Three-index conditions on a few orbitals: cytosine (C₄H₅N₃O), (8e, 8o)

The model geometry is planar Cs, with these bond lengths in Å: C1–N1 1.35; C1–C2 1.43; C1–N3 1.31; C2–C3 1.36; C3–N2 1.34; C4–N2 1.43; C4–O 1.21; C4–N3 1.35; N1–H1 1.00; N1–H2 1.00; C2–H3 1.08; C3–H4 1.08; N2–H5 1.01. Angles: C2–C1–N1 120°, N3–C1–N1 117°, C3–C2–C1 116°, C4–N3–C1 122°, O–C4–N3 126°, H1–N1–C1 122°, H2–N1–C1 118°, H3–C2–C1 121°, H4–C3–C2 123°, H5–N2–C3 121°. Dihedral: C2–C1–N1–H1 0°. H is the Coulomb Hamiltonian of 8 electrons in the 8 natural orbitals of a ¹A′ CASSCF/6-31G solution, with 25 inner orbitals (21 a′, 4 a″) kept full. This finite model is defined by its integrals in double precision, and its lower bounds say nothing about the continuum.

Orbitals (Cs labels; main atomic weights):
1 (a′): σ(C3–N2); N2 2p 42%, C3 2p 23%, C3 2s 18%
2 (a′): σ(C2–C3, C2–H3); C2 2s 27%, C3 2p 24%, H3 1s 21%
3 (a′): σ(C2–C3, C2–H3); C2 2p 50%, H3 1s 22%
4 (a″): π(C2–C3); C2 2p 56%, C3 2p 37%
5 (a″): π*(C2–C3); C3 2p 52%, C2 2p 37%
6 (a′): σ*(C2–C3, C2–H3); C2 2s 35%, H3 1s 23%, C3 2s 16%
7 (a′): σ*(C2–C3, C2–H3); C2 2p 43%, H3 1s 32%
8 (a′): σ*(C3–N2); C3 2p 43%, N2 2p 26%

The determinant Φ with occupations |22220000⟩ lies at −392.4327 hartree. E is H's lowest singlet eigenvalue, in millihartree (mEh) from there, and −E will be called the correlation energy. On which orbitals must T1 and T2′ be imposed to mend the DQG lower bound?

Energy bounds are rounded outwards (lower ones down, upper ones up). The gaps and percentages that follow come from the printed numbers.

⟨H⟩ is linear in the one- and two-electron density matrices (the moments), so its minimum under conditions that every state obeys is a lower bound, here certified in interval arithmetic. The minimizing moments are called the optimum. With annihilators a, occupations n = a†a and their total N, ⟨B†B⟩ ≥ 0 for any linear combination B of monomials aa (D), a†a† (Q) or a†a (G). For aaa (T1) or a†aa (T2), the three-electron terms cancel in ⟨B†B + BB†⟩ ≥ 0. T2′ is ⟨B†B + CC†⟩ ≥ 0, where C is of type a†aa and B adds single annihilators to it. The moments are spin-invariant, and obey the sum rules ⟨X(N − 8)⟩ = ⟨XS_z⟩ = 0 for X = 1 or a†a.

Full CI (924 ¹A′ functions) gives a state Ψ with the leading weights |22220000⟩ 0.948, |22202000⟩ 0.020, |22111010⟩ 0.0044, |21211100⟩ 0.0042, |21120110⟩ 0.0041, |02220002⟩ 0.0033 and occupations 1.987, 1.983, 1.979, 1.945, 0.055, 0.021, 0.018, 0.013. Ψ proves E ≤ −87.611 and is numerically exact, so a lower bound's gap to that is its own slack. DQG gives E ≥ −96.06 in 0.5 s, a gap of 8.449 mEh, or 9.6% of the correlation energy.

Restricted to k orbitals, T1 and T2′ are matrices with one row for each operator, or k(2k² − k + 1) spin-adapted rows. The DQG optimum, with (uncertified) occupations 1.985, 1.980, 1.978, 1.938, 0.062, 0.022, 0.021, 0.015, violates them by over 10⁻⁵ on 4 of the 28 pairs, 38 of the 56 triples and 70 of the 70 quadruples of orbitals. An eigenvalue is the least value of a condition's mean square over B with coefficients of norm 1. Each line below adds the conditions on one of the most violated sets to DQG, or on all sets of a size at once, as separate matrices.
orbitals | rows | lowest eigenvalue | E ≥ | DQG gap closed
{6,8} | 14 | −0.00069 | −96.06 | 0%
{1,6} | 14 | −0.00064 | −96.06 | 0%
{6,7,8} | 48 | −0.0020 | −96.01 | 0.6%
{3,6,7} | 48 | −0.0017 | −95.98 | 0.9%
{1,3,8} | 48 | −0.0013 | −96.02 | 0.5%
{2,3,6,7} | 116 | −0.0030 | −95.17 | 11%
{1,3,6,8} | 116 | −0.0029 | −95.81 | 3.0%
{1,6,7,8} | 116 | −0.0027 | −95.84 | 2.6%
{2,6,7,8} | 116 | −0.0024 | −95.92 | 1.7%
all pairs | 392 | – | −96.04 | 0.2%
all triples | 2688 | – | −95.67 | 4.6%
all quadruples | 8120 | – | −94.13 | 23%

Now grow the best of those quadruples, 2, 3 [σ(C2–C3, C2–H3)] and 6, 7 [σ*(C2–C3, C2–H3)], by adding each time the orbital that exposes the lowest eigenvalue. The DQG optimum violates T1 on the set. Take B₁ = a₆↓a₆↑a₃↑, B₂ = a₇↑a₆↑a₃↓ and B₃ = a₇↓a₇↑a₃↑ (braces are anticommutators).
rounded mean of | Ψ | DQG
{B₁†, B₁} = n₃↑n₆↑n₆↓ + (1−n₃↑)(1−n₆↑)(1−n₆↓) = 1 − n₃↑ − n₆↑ − n₆↓ + n₃↑n₆↑ + n₃↑n₆↓ + n₆↑n₆↓ | 0.0088 | 0.0079
{B₂†, B₂} = n₃↓n₆↑n₇↑ + (1−n₃↓)(1−n₆↑)(1−n₇↑) | 0.0038 | 0.0025
{B₃†, B₃} = n₃↑n₇↑n₇↓ + (1−n₃↑)(1−n₇↑)(1−n₇↓) | 0.0035 | 0.0012
{B₁†, B₂} = [n₆↑ + (1−n₆↑)]a†₃↑a†₆↓a₇↑a₃↓ = a†₃↑a†₆↓a₇↑a₃↓ | 0.0013 | 0.0016
{B₁†, B₃} = [n₃↑ + (1−n₃↑)]a†₆↑a†₆↓a₇↓a₇↑ = a†₆↑a†₆↓a₇↓a₇↑ | 0.0031 | 0.0038
{B₂†, B₃} = −[n₇↑ + (1−n₇↑)]a†₃↓a†₆↑a₇↓a₃↑ = −a†₃↓a†₆↑a₇↓a₃↑ | −0.0013 | −0.0016
For B = B₁ − B₂ − 2B₃, the last column gives ⟨B†B + BB†⟩ = 0.0079 + 0.0025 + 4×0.0012 − 2×0.0016 − 4×0.0038 − 4×0.0016 = −0.0096, against 0.0064 in Ψ.
The DQG optimum violates T2′ on the set. Take B₁ = a†₃↓a₆↑a₃↑, B₂ = a†₆↓a₇↑a₆↑ and B₃ = a†₂↓a₇↑a₃↑.
rounded mean of | Ψ | DQG
{B₁†, B₁} = n₃↑(1−n₃↓)n₆↑ + (1−n₃↑)n₃↓(1−n₆↑) = n₃↓ − n₃↑n₃↓ + n₃↑n₆↑ − n₃↓n₆↑ | 0.0058 | 0.0034
{B₂†, B₂} = n₆↑(1−n₆↓)n₇↑ + (1−n₆↑)n₆↓(1−n₇↑) | 0.0039 | 0.0027
{B₃†, B₃} = (1−n₂↓)n₃↑n₇↑ + n₂↓(1−n₃↑)(1−n₇↑) | 0.0036 | 0.0011
{B₁†, B₂} = −[n₆↑ + (1−n₆↑)]a†₃↑a†₆↓a₇↑a₃↓ = −a†₃↑a†₆↓a₇↑a₃↓ | −0.0013 | −0.0016
{B₁†, B₃} = −[n₃↑ + (1−n₃↑)]a†₂↓a†₆↑a₇↑a₃↓ = −a†₂↓a†₆↑a₇↑a₃↓ | 0.0021 | 0.0018
{B₂†, B₃} = [n₇↑ + (1−n₇↑)]a†₂↓a†₆↑a₆↓a₃↑ = a†₂↓a†₆↑a₆↓a₃↑ | 0.0011 | 0.0011
For B = B₁ + B₂ − B₃, the last column gives ⟨B†B + BB†⟩ = 0.0034 + 0.0027 + 0.0011 − 2×0.0016 − 2×0.0018 − 2×0.0011 = −0.0018, against 0.0043 in Ψ. With 116 rows on {2,3,6,7} (0.5 s), E ≥ −95.17: 11% of the DQG gap is closed.

Adding orbital 1, 4, 5 or 8 would expose an eigenvalue of −0.0032, −0.00097, −0.0014 or −0.0030, so 1 [σ(C3–N2)] is next. The previous optimum violates T1 on the enlarged set. Take B₁ = a₇↑a₆↑a₁↑ and B₂ = a₇↑a₆↑a₃↑.
rounded mean of | Ψ | optimum
{B₁†, B₁} = n₁↑n₆↑n₇↑ + (1−n₁↑)(1−n₆↑)(1−n₇↑) = 1 − n₁↑ − n₆↑ − n₇↑ + n₁↑n₆↑ + n₁↑n₇↑ + n₆↑n₇↑ | 0.00516 | 0.00372
{B₂†, B₂} = n₃↑n₆↑n₇↑ + (1−n₃↑)(1−n₆↑)(1−n₇↑) | 0.00098 | 0.00028
{B₁†, B₂} = [n₆↑n₇↑ − (1−n₆↑)(1−n₇↑)]a†₁↑a₃↑ = −(1 − n₆↑ − n₇↑)a†₁↑a₃↑ | 0.00148 | 0.00130
In the last column the cross term's size exceeds the Cauchy–Schwarz limit √(0.00372×0.00028) = 0.00102. For B = B₁ − 3B₂, ⟨B†B + BB†⟩ = 0.00372 + 9×0.00028 − 6×0.00130 = −0.00156, against 0.00510 in Ψ.
The previous optimum violates T2′ on the enlarged set. For B = a†₁↓a₃↑a₁↑, {B†, B} = n₁↑(1−n₁↓)n₃↑ + (1−n₁↑)n₁↓(1−n₃↑) = n₁↓ − n₁↑n₁↓ + n₁↑n₃↑ − n₁↓n₃↑ has the mean 0.0012 in Ψ, but −0.0002 in that optimum. With 230 rows on {1,2,3,6,7} (1.0 s), E ≥ −94.55: 18% of the DQG gap is closed.

Adding orbital 4, 5 or 8 would expose an eigenvalue of −0.0019, −0.0015 or −0.0035, so 8 [σ*(C3–N2)] is next. The previous optimum violates T1 on the enlarged set. Take B₁ = a₈↑a₃↑a₂↑ and B₂ = a₆↑a₃↑a₂↑.
rounded mean of | Ψ | optimum
{B₁†, B₁} = n₂↑n₃↑n₈↑ + (1−n₂↑)(1−n₃↑)(1−n₈↑) = 1 − n₂↑ − n₃↑ − n₈↑ + n₂↑n₃↑ + n₂↑n₈↑ + n₃↑n₈↑ | 0.0050 | 0.0035
{B₂†, B₂} = n₂↑n₃↑n₆↑ + (1−n₂↑)(1−n₃↑)(1−n₆↑) | 0.0017 | 0.0009
{B₁†, B₂} = [n₂↑n₃↑ − (1−n₂↑)(1−n₃↑)]a†₈↑a₆↑ = −(1 − n₂↑ − n₃↑)a†₈↑a₆↑ | 0.0016 | 0.0022
In the last column the cross term's size exceeds the Cauchy–Schwarz limit √(0.0035×0.0009) = 0.0018. For B = B₁ − 2B₂, ⟨B†B + BB†⟩ = 0.0035 + 4×0.0009 − 4×0.0022 = −0.0017, against 0.0054 in Ψ.
The previous optimum violates T2′ on the enlarged set. Take B₁ = a†₇↓a₈↑a₃↑, B₂ = a†₇↓a₈↑a₂↑ and B₃ = a†₇↓a₈↑a₁↑.
rounded mean of | Ψ | optimum
{B₁†, B₁} = n₃↑(1−n₇↓)n₈↑ + (1−n₃↑)n₇↓(1−n₈↑) = n₇↓ − n₃↑n₇↓ + n₃↑n₈↑ − n₇↓n₈↑ | 0.00968 | 0.00835
{B₂†, B₂} = n₂↑(1−n₇↓)n₈↑ + (1−n₂↑)n₇↓(1−n₈↑) | 0.00742 | 0.00578
{B₃†, B₃} = n₁↑(1−n₇↓)n₈↑ + (1−n₁↑)n₇↓(1−n₈↑) | 0.00168 | 0.00102
{B₁†, B₂} = [(1−n₇↓)n₈↑ − n₇↓(1−n₈↑)]a†₃↑a₂↑ = −(n₇↓ − n₈↑)a†₃↑a₂↑ | 0.00205 | 0.00216
{B₁†, B₃} = [(1−n₇↓)n₈↑ − n₇↓(1−n₈↑)]a†₃↑a₁↑ = −(n₇↓ − n₈↑)a†₃↑a₁↑ | −0.00200 | −0.00195
{B₂†, B₃} = [(1−n₇↓)n₈↑ − n₇↓(1−n₈↑)]a†₂↑a₁↑ = −(n₇↓ − n₈↑)a†₂↑a₁↑ | 0.00186 | 0.00179
For B = B₁ − B₂ + 3B₃, the last column gives ⟨B†B + BB†⟩ = 0.00835 + 0.00578 + 9×0.00102 − 2×0.00216 − 6×0.00195 − 6×0.00179 = −0.00345, against 0.00496 in Ψ. With 402 rows on {1,2,3,6,7,8} (3.3 s), E ≥ −92.22: 45% of the DQG gap is closed.

Adding orbital 4 or 5 would expose an eigenvalue of −0.0029 or −0.0033, so 5 [π*(C2–C3)] is next. With 644 rows on {1,2,3,5,6,7,8} (4.7 s), E ≥ −91.25: 57% of the DQG gap is closed.

Orbital 4 [π(C2–C3)] comes last. With 968 rows on {1,2,3,4,5,6,7,8} (8.3 s), E ≥ −87.825: 97% of the DQG gap is closed, and 0.214 mEh (0.24% of the correlation energy) is left.

Leaving one orbital out loses part of the full gain, from DQG to T1 and T2′ on all orbitals:
orbital | occupation in Ψ | E ≥ | share of the full gain lost
1 [σ(C3–N2)] | 1.987 | −91.67 | 47%
2 [σ(C2–C3, C2–H3)] | 1.983 | −92.65 | 59%
3 [σ(C2–C3, C2–H3)] | 1.979 | −92.61 | 58%
4 [π(C2–C3)] | 1.945 | −91.25 | 42%
5 [π*(C2–C3)] | 0.055 | −91.16 | 40%
6 [σ*(C2–C3, C2–H3)] | 0.021 | −92.89 | 62%
7 [σ*(C2–C3, C2–H3)] | 0.018 | −92.14 | 52%
8 [σ*(C3–N2)] | 0.013 | −91.66 | 47%

So 7 of the 8 orbitals, with 67% of the rows, bring 58% of what all 8 gain.